Local energies for a lattice exciton on a star with four arms

The bonds ⟨ij⟩ are 1–2, 1–3, 1–4, 1–5. An electron hops with amplitude −t and a hole with −t′. They have energy U on the same site and V on bonded sites. Enclose the lowest eigenvalue E₀ for
  (a) t = 1; t′ = 3; U = −3; V = −2
  (b) t = 2; t′ = 1; U = −3; V = 0

Bounds are rounded outwards (lower ones down, upper ones up). Percentages come from the rounded numbers as printed.

(a) Let ψ depend on the particles' sites, in the order named. No off-diagonal element is positive, so by Perron–Frobenius some ground state is nonnegative and has every symmetry. Up to the site permutations (2 3 4 5) and (2 3), the amplitudes (with their weights) are ψ₁ on [1,1] (1), ψ₂ on [1,2] (4), ψ₃ on [2,1] (4), ψ₄ on [2,2] (4), ψ₅ on [2,3] (12). The weight w counts the configurations that share an amplitude. H is symmetric for the squared norm Σ wψ², and ⟨H⟩ = Σ wψ(Hψ)/Σ wψ². On the amplitudes, H acts as
  (Hψ)₁ = −3ψ₁ − 12ψ₂ − 4ψ₃
  (Hψ)₂ = −3ψ₁ − 2ψ₂ − ψ₄ − 3ψ₅
  (Hψ)₃ = −ψ₁ − 2ψ₃ − 3ψ₄ − 9ψ₅
  (Hψ)₄ = −ψ₂ − 3ψ₃ − 3ψ₄
  (Hψ)₅ = −ψ₂ − 3ψ₃
The row sums are −19, −9, −15, −7, −4, so E₀ ≥ −19 (Gershgorin).

For any positive ψ, the lowest level is a weighted average of the entry-by-entry ratios Hψ/ψ, as the overlap of ψ with that nonnegative ground state shows. So the least ratio is a lower bound (Barta), while ⟨H⟩ is an upper bound. ψ = (4, 2, 2, 1, 1) gives Hψ = (−44, −20, −20, −11, −8), with ratios −11, −10, −10, −11, −8. The least gives E₀ ≥ −11, and ⟨H⟩ = (−176 − 160 − 160 − 44 − 96)/(16 + 16 + 16 + 4 + 12) = −159/16 = −9.9375.

ψ = (17, 8, 7, 4, 3) gives Hψ = (−175, −80, −70, −41, −29), with ratios of about −10.29, −10, −10, −10.25, −9.67. The least gives E₀ ≥ −175/17 ≥ −10.2942, and ⟨H⟩ = (−2975 − 2560 − 1960 − 656 − 1044)/(289 + 256 + 196 + 64 + 108) = −9195/913 ≤ −10.0711.

ψ = (74, 34, 29, 17, 12) gives Hψ = (−746, −343, −291, −172, −121), with ratios of about −10.08, −10.09, −10.03, −10.12, −10.08. The least gives E₀ ≥ −172/17 ≥ −10.1177, and ⟨H⟩ = (−55204 − 46648 − 33756 − 11696 − 17424)/(5476 + 4624 + 3364 + 1156 + 1728) ≤ −10.0763.

Hence −10.1177 ≤ E₀ ≤ −10.0763, a gap of 0.59% of the trial energy's depth below the best unsymmetrized configuration (at −3). Numerically (uncertified) E₀ ≈ −10.0764, so the lower bound has over 99% of the slack.

(b) Now
  (Hψ)₁ = −3ψ₁ − 4ψ₂ − 8ψ₃
  (Hψ)₂ = −ψ₁ − 2ψ₄ − 6ψ₅
  (Hψ)₃ = −2ψ₁ − ψ₄ − 3ψ₅
  (Hψ)₄ = −2ψ₂ − ψ₃ − 3ψ₄
  (Hψ)₅ = −2ψ₂ − ψ₃
The row sums are −15, −9, −6, −6, −3, so E₀ ≥ −15.

ψ = (5, 2, 2, 2, 1) gives Hψ = (−39, −15, −15, −12, −6), with ratios −7.8, −7.5, −7.5, −6, −6. The least gives E₀ ≥ −39/5 = −7.8, and ⟨H⟩ = (−195 − 120 − 120 − 96 − 72)/(25 + 16 + 16 + 16 + 12) = −603/85 ≤ −7.0941.

ψ = (19, 7, 7, 5, 3) gives Hψ = (−141, −47, −52, −36, −21), with ratios of about −7.42, −6.71, −7.43, −7.2, −7. The least gives E₀ ≥ −52/7 ≥ −7.4286, and ⟨H⟩ = (−2679 − 1316 − 1456 − 720 − 756)/(361 + 196 + 196 + 100 + 108) = −6927/961 ≤ −7.2081.

ψ = (84, 27, 31, 20, 12) gives Hψ = (−608, −196, −224, −145, −85), with ratios of about −7.24, −7.26, −7.23, −7.25, −7.08. The least gives E₀ ≥ −196/27 ≥ −7.2593, and ⟨H⟩ = (−51072 − 21168 − 27776 − 11600 − 12240)/(7056 + 2916 + 3844 + 1600 + 1728) ≤ −7.2244.

Hence −7.2593 ≤ E₀ ≤ −7.2244, a gap of 0.83% of the trial energy's depth below the best unsymmetrized configuration (at −3). Numerically E₀ ≈ −7.2248, so the lower bound has 99% of the slack.